Magnetization steps of spins 1/2 and 1 on a pair of 6-rings joined through a linking site

Sites 1, 4, 7, 10 have spin s = 1; sites 2, 3, 5, 6, 8, 9, 11, 12, 13 have spin s = 1/2. H = Σ J Sᵢ·Sⱼ over 14 bonds:
J = 3 on 2–3, 3–4, 4–5, 5–6, 8–9, 9–10, 10–11, 11–12
J = 2 on 1–2, 1–6, 1–13, 7–8, 7–12, 7–13
Bound the lowest energy E(S) of each total spin. With M the total Sᶻ, which M are provably the ground state's in H − hM?

Bounds on E(S) are rounded outwards (lower ones down, upper ones up), and the largest ε is rounded up. Gaps, steps and percentages come from the printed numbers.

The polarized state has E(17/2) = 6×1 + 4×0.75 + 4×1.5 = 15. A magnon Σ uᵢS⁻ᵢ lowers this by ε if εuᵢ = Σⱼ J sⱼ(uᵢ − uⱼ). Here Σⱼ J sⱼ is 3 on {1,4,7,10}, 3.5 on {2,6,8,12}, 4.5 on {3,5,9,11} and 4 on {13}, which leads to ε(ε − 6)(ε² − 8ε + 27/2)²(ε³ − 12ε² + (75/2)ε − 51/2)(ε⁴ − 14ε³ + (115/2)ε² − (129/2)ε + 9) = 0. The largest ε is the top root of ε³ − 12ε² + (75/2)ε − 51/2, just under 7.3957. With each spin split into 2s spins 1/2, magnons are bosons whose hard cores and SᶻSᶻ repulsion (J > 0) only raise the energy, so E(17/2 − k) ≥ 15 − 7.3957k, and ε is the saturation field.

For S = 7/2, split H − 4M into solvable pieces, whose minima add up to a lower bound. S(A) sums the spins on the sites A, and a ⊗ b → c gives the sizes of two spins and of their sum. M′ is a piece's own M:
  0.5 S₁·S₂ − 0.75M′ is least at 1 ⊗ 1/2 → 1/2: 0.5×(−1) − 0.75×(1/2) = −0.875; likewise S₁·S₆, S₇·S₈ and S₇·S₁₂
  1.7 S₂·S₃ − 1.7M′ is least at 1/2 ⊗ 1/2 → 0: 1.7×(−0.75) − 1.7×0 = −1.275; likewise S₅·S₆, S₈·S₉ and S₁₁·S₁₂
  1.1 S₃·S₄ − 1.65M′ is least at 1/2 ⊗ 1 → 1/2: 1.1×(−1) − 1.65×(1/2) = −1.925; likewise S₄·S₅, S₉·S₁₀ and S₁₀·S₁₁
  0.5 S₁·S(2,6) − 0.5M′ is least at 1 ⊗ 1 → 0: 0.5×(−2) − 0.5×0 = −1; likewise S₇·S(8,12)
  S₁·S(2,13) − M′ is least at 1 ⊗ 1 → 0: −2 − 1×0 = −2; likewise S₁·S(6,13), S₇·S(8,13) and S₇·S(12,13)
  1.3 S₃·S(2,4) − 0.05M′ is least at 1/2 ⊗ 3/2 → 1: 1.3×(−1.25) − 0.05×1 = −1.675; likewise S₅·S(4,6), S₉·S(8,10) and S₁₁·S(10,12)
  0.6 S₄·S(3,5) − 0.6M′ is least at 1 ⊗ 1 → 0: 0.6×(−2) − 0.6×0 = −1.2; likewise S₁₀·S(9,11)
Bonds in several pieces get their full J: 1 + 2×0.5 = 2 on 1–2; 2×1 = 2 on 1–13; 1.7 + 1.3 = 3 on 2–3; 1.3 + 1.1 + 0.6 = 3 on 3–4 (and bonds equivalent by symmetry). The pieces' fields total 2×1 + 2×0.75 + 0.5 = 4 on 1, 7; 1.7 + 1 + 0.75 + 0.5 + 0.05 = 4 on 2, 6, 8, 12; 1.7 + 1.65 + 0.6 + 0.05 = 4 on 3, 5, 9, 11; 2×1.65 + 0.6 + 2×0.05 = 4 on 4, 10; 4×1 = 4 on 13. The sum is −4×0.875 − 4×1.275 − 4×1.925 − 2×1 − 4×2 − 4×1.675 − 2×1.2 = −35.4, so at M = S, E(S) ≥ −35.4 + 4S.

A moment bound minimizes ⟨H⟩ requiring only ⟨O†O⟩ ≥ 0 for spin polynomials O of a given degree (at degree 3, scalars and vectors on connected sites), and that S² acts as S(S+1) in the moments used. From degree 2 it also uses two facts about a sector's lowest state: ⟨[H, Sᵢ·Sⱼ×Sₖ]⟩ = 0, and ⟨[O, [H, O]]⟩ ≥ 0 for O = Σ c Sᵢ·Sⱼ. At S = 7/2 the sizes are 23 (<0.1 s), 498 (0.6 s) and 765 (1 s) moments. Certified bounds on E(S), with the pieces retuned for each S:
S | multiplets | magnons ≥ | pieces ≥ | degree 1 ≥ | degree 2 ≥ | degree 3 ≥ | trial ≤
15/2 | 12 | 7.604 | 7.000 | −11.961 | 7.136 | 7.576 | 7.605
13/2 | 69 | 0.208 | −1.000 | −18.336 | −0.113 | 0.247 | 0.263
11/2 | 252 | −7.188 | −7.910 | −23.838 | −6.544 | −6.126 | −5.953
9/2 | 651 | −14.583 | −14.819 | −28.468 | −12.202 | −11.795 | −11.641
7/2 | 1248 | −21.979 | −21.381 | −32.228 | −16.828 | −16.505 | −16.348
5/2 | 1797 | −29.375 | −23.637 | −35.126 | −20.105 | −19.777 | −19.496
3/2 | 1884 | −36.770 | −24.728 | −37.176 | −22.355 | −22.130 | −21.956
1/2 | 1230 | −44.166 | −25.000 | −38.394 | −23.564 | −23.489 | −23.474

Relative to the spectrum's width, about 15 + 23.474 = 38.474, the worst gaps to the trial energies are 54% for magnons (at S = 1/2), 13% for pieces (at S = 7/2), 51% for degree 1 (at S = 15/2), 1.6% for degree 2 (at S = 5/2) and 0.73% for degree 3 (at S = 5/2).

M = S is lowest wherever its trial energy − hS is below the lower bound − hS′ of every other spin S′. That proves these steps below saturation:
  M = 1/2 between h = 0 and −22.13 + 23.474 = 1.344
  M = 3/2 between h = −21.956 + 23.489 = 1.533 and −19.777 + 21.956 = 2.179
  M = 5/2 between h = −19.496 + 22.13 = 2.634 and −16.505 + 19.496 = 2.991
  M = 7/2 between h = −16.348 + 19.777 = 3.429 and −11.795 + 16.348 = 4.553
  M = 9/2 between h = −11.641 + 16.505 = 4.864 and −6.126 + 11.641 = 5.515
  M = 11/2 between h = −5.953 + 11.795 = 5.842 and 0.247 + 5.953 = 6.2
  M = 13/2 between h = 0.263 + 6.126 = 6.389 and 7.604 − 0.263 = 7.341
  M = 15/2 between h = 7.605 − 0.247 = 7.358 and 15 − 7.605 = 7.395
The widest of these, at 1/17 of the full M, spans 18% of the saturation field. The graph is bipartite, so Lieb–Mattis gives S = 1/2 at h = 0 without any numerics.